One electron on the bare nuclei of C₄H₆S (SMILES C#CC(C)S)

The 11 nuclei of C₄H₆S are fixed by this idealized Z-matrix, in bohr and degrees:
C1
C2 C1 2.25
C3 C2 2.8 C1 180
C4 C3 2.9 C2 111
S5 C3 3.45 C2 111 C4 120
H6 C1 2 C2 180
H7 C3 2.05 C2 109 C4 −120
H8 C4 2.05 C3 111 C2 180
H9 C4 2.05 C3 112 C2 60
H10 C4 2.05 C3 111 C2 −60
H11 S5 2.55 C3 96 C2 −55
One nonrelativistic electron in ℝ³ has H = −½Δ − Σ Zᵢ/rᵢ in atomic units. We enclose the deepest levels of this ion, C₄H₆S⁴⁵⁺.

Bounds are rounded outwards (lower ones down, upper ones up). Percentages come from the printed numbers.

Near a nucleus Z, the other 10 attract by Φ + U₁ + U₂ + …, where the multipole Uₗ has the angular mean square (Mₗrˡ)²/(2l+1), so M₁ is the field. Its 1s level should be near e = −Z²/2 − Φ. Distances are shown rounded, but all sums use them unrounded.
S5: Φ = 6/7.06 + 6/5.16 + 6/3.45 + 6/5.14 + 1/8.89 + 1/4.55 + 1/5.46 + 1/5.55 + 1/7.003 + 1/2.55 ≈ 6.147, so e ≈ −134.147. The fields, 0.50 from C3, 0.23 from C4, 0.23 from C2, 0.15 from H11 and 6 more, combine to M₁ = 1.12; M₂ = 0.192 and M₃ = 0.055.

Cutting space into disjoint balls and their exterior, with Neumann conditions, lowers every level. For a nucleus alone in a ball of radius d, the slopes of hydrogen's regular s and p solutions at Zd give floors, in units of Z²: S (d = 1) has its first two levels above −0.501×256 and −0.126×256; C (d = 0.7) has no level under −0.522×36; H (d = 0.6) has no level under −2.557. In S5's ball the others attract by at most Σ Z/(distance − 1) ≈ 6/6.06 + 6/4.16 + 6/2.45 + 6/4.14 + 1/7.89 + 1/3.55 + 1/4.46 + 1/4.55 + 1/6.003 + 1/1.55, which rounds up to 8.0. The exterior's potential is harmonic, so it is lowest on some ball's surface. For each ball, here are that attraction, the floors under its first two levels, and the floor under the potential on its surface.
ball | others | first | second | surface
C1 | 10.4 | −29.2 | – | −19.0
C2 | 13.3 | −32.1 | – | −21.9
C3 | 14.9 | −33.7 | – | −23.5
C4 | 11.7 | −30.5 | – | −20.3
S5 | 8.0 | −136.3 | −40.3 | −24.0
H11 (the worst H) | 14.2 | −16.8 | – | −15.9
So at most one level lies under ρ = −40.3, set by S5's second level, and the ground energy is at least −136.3, against −1058 for the united atom. The balls tried give no ρ a full hartree above the 1s levels of C, so those aren't enclosed.

With that count, Temple's lower bound lies about σ²/(−40.3 − e) under the energy of a trial function with variance σ². A plain 1s has σ² ≈ M₁²/Z² + 9M₂²/2Z⁴ + 45M₃²/Z⁶. The factor 1 + Σ Uₗ(1/(lZ²) + r/((l+1)Z)), over l ≤ L, cancels those multipoles and gains about 9M₁²/4Z⁴ + 15M₂²/2Z⁶ + 525M₃²/8Z⁸.
S5: σ² ≈ 1.12²/256 + 0.192²/14564 + 0.055²/372827 ≈ 0.0049, and with every remainder bounded it is at most 0.0050, costing 0.0050/93.8 = 5.3×10⁻⁵. Polarizing gains 4.3×10⁻⁵ + 1.6×10⁻⁸ + 4.6×10⁻¹¹, and leaves σ² ≤ 2.8×10⁻⁶, 2.3×10⁻⁸, 1.4×10⁻⁸ for L = 1, 2, 3.

Temple's and Ritz's bounds take 0.1 s of interval arithmetic. The table has the level's enclosure without polarization, its widths before rounding as L grows, and the best enclosure.
level | near | L=0 | widths at L=1, 2, 3 | best | width/Φ
1 | S5 | [−134.147168, −134.147114] | 3×10⁻⁸, 2×10⁻¹⁰, 1×10⁻¹⁰ | [−134.147158159, −134.147158157] | 3×10⁻⁸%

To more digits S5's e is in [−134.1471149, −134.1471148], so level 1 lies between 4.32×10⁻⁵ and 4.34×10⁻⁵ below it. The balls' −136.3 was 1.6% too low.